Infinite repulsion and resonating singlets on a graph of seven sites and ten bonds

N electrons, at most one to a site, have the one-particle Hamiltonian T for each spin. Enclose the lowest eigenvalue E₀ for
  (a) T = (−c₁†c₂ − c₁†c₃ − c₁†c₄ − c₁†c₅ − c₁†c₆ − c₁†c₇ − c₂†c₃ − c₂†c₄ − c₃†c₄ − c₆†c₇ + h.c.) − 4c₁†c₁ + c₂†c₂ − c₇†c₇; N = 6
  (b) T = (−c₁†c₂ − c₁†c₃ − c₁†c₄ − c₁†c₅ − c₁†c₆ − c₁†c₇ − c₂†c₃ − c₂†c₄ − c₃†c₄ − c₆†c₇ + h.c.) − 4c₁†c₁; N = 6
  (c) T = (c₁†c₂ − c₁†c₃ − 2c₁†c₄ − 2c₁†c₅ − 2c₁†c₆ + 2c₁†c₇ + c₂†c₃ + 2c₂†c₄ − 2c₃†c₄ + c₆†c₇ + h.c.) − 10c₁†c₁ + c₃†c₃ − 6c₄†c₄ − 5c₅†c₅ + c₆†c₆; N = 6
  (d) T = (−c₁†c₂ − 2c₁†c₃ + c₁†c₄ − c₁†c₅ − c₁†c₆ + c₁†c₇ − 2c₂†c₃ + c₂†c₄ + 2c₃†c₄ + c₆†c₇ + h.c.) − 4c₁†c₁ − 6c₃†c₃; N = 6

Bounds are rounded outwards (lower ones down, upper ones up). Percentages come from the rounded numbers as printed.

(a) Let P remove double occupancy, so that the Hamiltonian is H = PTP, summed over spins. For b = Σ vᵢcᵢ, the positive operator bPb†, summed over spins, acts as 2Σ vᵢ²(1 − nᵢ) minus the cross terms of b†b (Brandt and Giesekus). With b = c₁ + c₂ + c₃ + c₄, c₁ + c₅, c₁ + c₆ + c₇, the vᵢ² add to (3, 1, 1, 1, 1, 1, 1), and
  H = Σ bPb† − 18 + 2n₁ + 3n₂ + 2n₃ + 2n₄ + 2n₅ + 2n₆ + n₇.
Filling the six sites with the smallest coefficients gives E₀ ≥ −18 + 11 = −7.

Apply every b† of both spins to the vacuum, and then P. Each Pb† annihilates the result, since Pb†P = Pb† and b†² = 0. Up to a common factor, each b†↑b†↓ places one singlet (i,j) = (c†ᵢ↑c†ⱼ↓ + c†ⱼ↑c†ᵢ↓)/√2 with amplitude vᵢvⱼ. Two coverings of the same sites form loops together, and overlap by (−½)^(N/2 − loops). Each row collects the coverings with the same empty sites:
empty sites | state | squared norm
2 | (1,5)(3,4)(6,7) | 1
3 | (1,5)(2,4)(6,7) | 1
4 | (1,5)(2,3)(6,7) | 1
The squares vanish on this state. Its energy is the rest of H with every nᵢ = 1, less the empty sites' coefficients averaged by these norms: ⟨H⟩ = −4 − (3 + 2·2)/3 = −19/3 ≤ −6.3333.

Hence −7 ≤ E₀ ≤ −6.3333, a gap of 50% of the trial energy's depth below the best single configuration (at −5). Numerically (uncertified) E₀ ≈ −6.4269, so the lower bound has 86% of the slack.

(b) With b = c₁ + c₂ + c₃ + c₄, c₁ + c₅, c₁ + c₆ + c₇, the vᵢ² add to (3, 1, 1, 1, 1, 1, 1), and
  H = Σ bPb† − 18 + 2n₁ + 2n₂ + 2n₃ + 2n₄ + 2n₅ + 2n₆ + 2n₇.
Filling the six sites with the smallest coefficients gives E₀ ≥ −18 + 12 = −6.

The projected product has the parts
empty sites | state | squared norm
2 | (1,5)(3,4)(6,7) | 1
3 | (1,5)(2,4)(6,7) | 1
4 | (1,5)(2,3)(6,7) | 1
This state is not zero, the squares vanish on it, and it leaves only the costliest sites empty. The bounds meet, so E₀ = −6.

(c) With b = c₁ − c₂ + c₃ + 2c₄, c₁ + 2c₅, 2c₁ + c₆ − c₇, the vᵢ² add to (6, 1, 1, 4, 4, 1, 1), and
  H = Σ bPb† − 36 + 2n₁ + 2n₂ + 3n₃ + 2n₄ + 3n₅ + 3n₆ + 2n₇.
Filling the six sites with the smallest coefficients gives E₀ ≥ −36 + 14 = −22.

The projected product has the parts
empty sites | state | squared norm
2 | −4(1,5)(3,4)(6,7) | 16
3 | 4(1,5)(2,4)(6,7) | 16
4 | 2(1,5)(2,3)(6,7) | 4
So ⟨H⟩ = −19 − (20·2 + 16·3)/36 = −193/9 ≤ −21.4444.

Hence −22 ≤ E₀ ≤ −21.4444, a gap of 38% of the trial energy's depth below the best single configuration (at −20). Numerically E₀ ≈ −21.5423, so the lower bound has 82% of the slack.

(d) With b = c₁ + c₂ + 2c₃ − c₄, c₁ + c₅, c₁ + c₆ − c₇, the vᵢ² add to (3, 1, 4, 1, 1, 1, 1), and
  H = Σ bPb† − 24 + 2n₁ + 2n₂ + 2n₃ + 2n₄ + 2n₅ + 2n₆ + 2n₇.
Filling the six sites with the smallest coefficients gives E₀ ≥ −24 + 12 = −12.

The projected product has the parts
empty sites | state | squared norm
2 | 2(1,5)(3,4)(6,7) | 4
3 | (1,5)(2,4)(6,7) | 1
4 | −2(1,5)(2,3)(6,7) | 4
This state is not zero, the squares vanish on it, and it leaves only the costliest sites empty. The bounds meet, so E₀ = −12.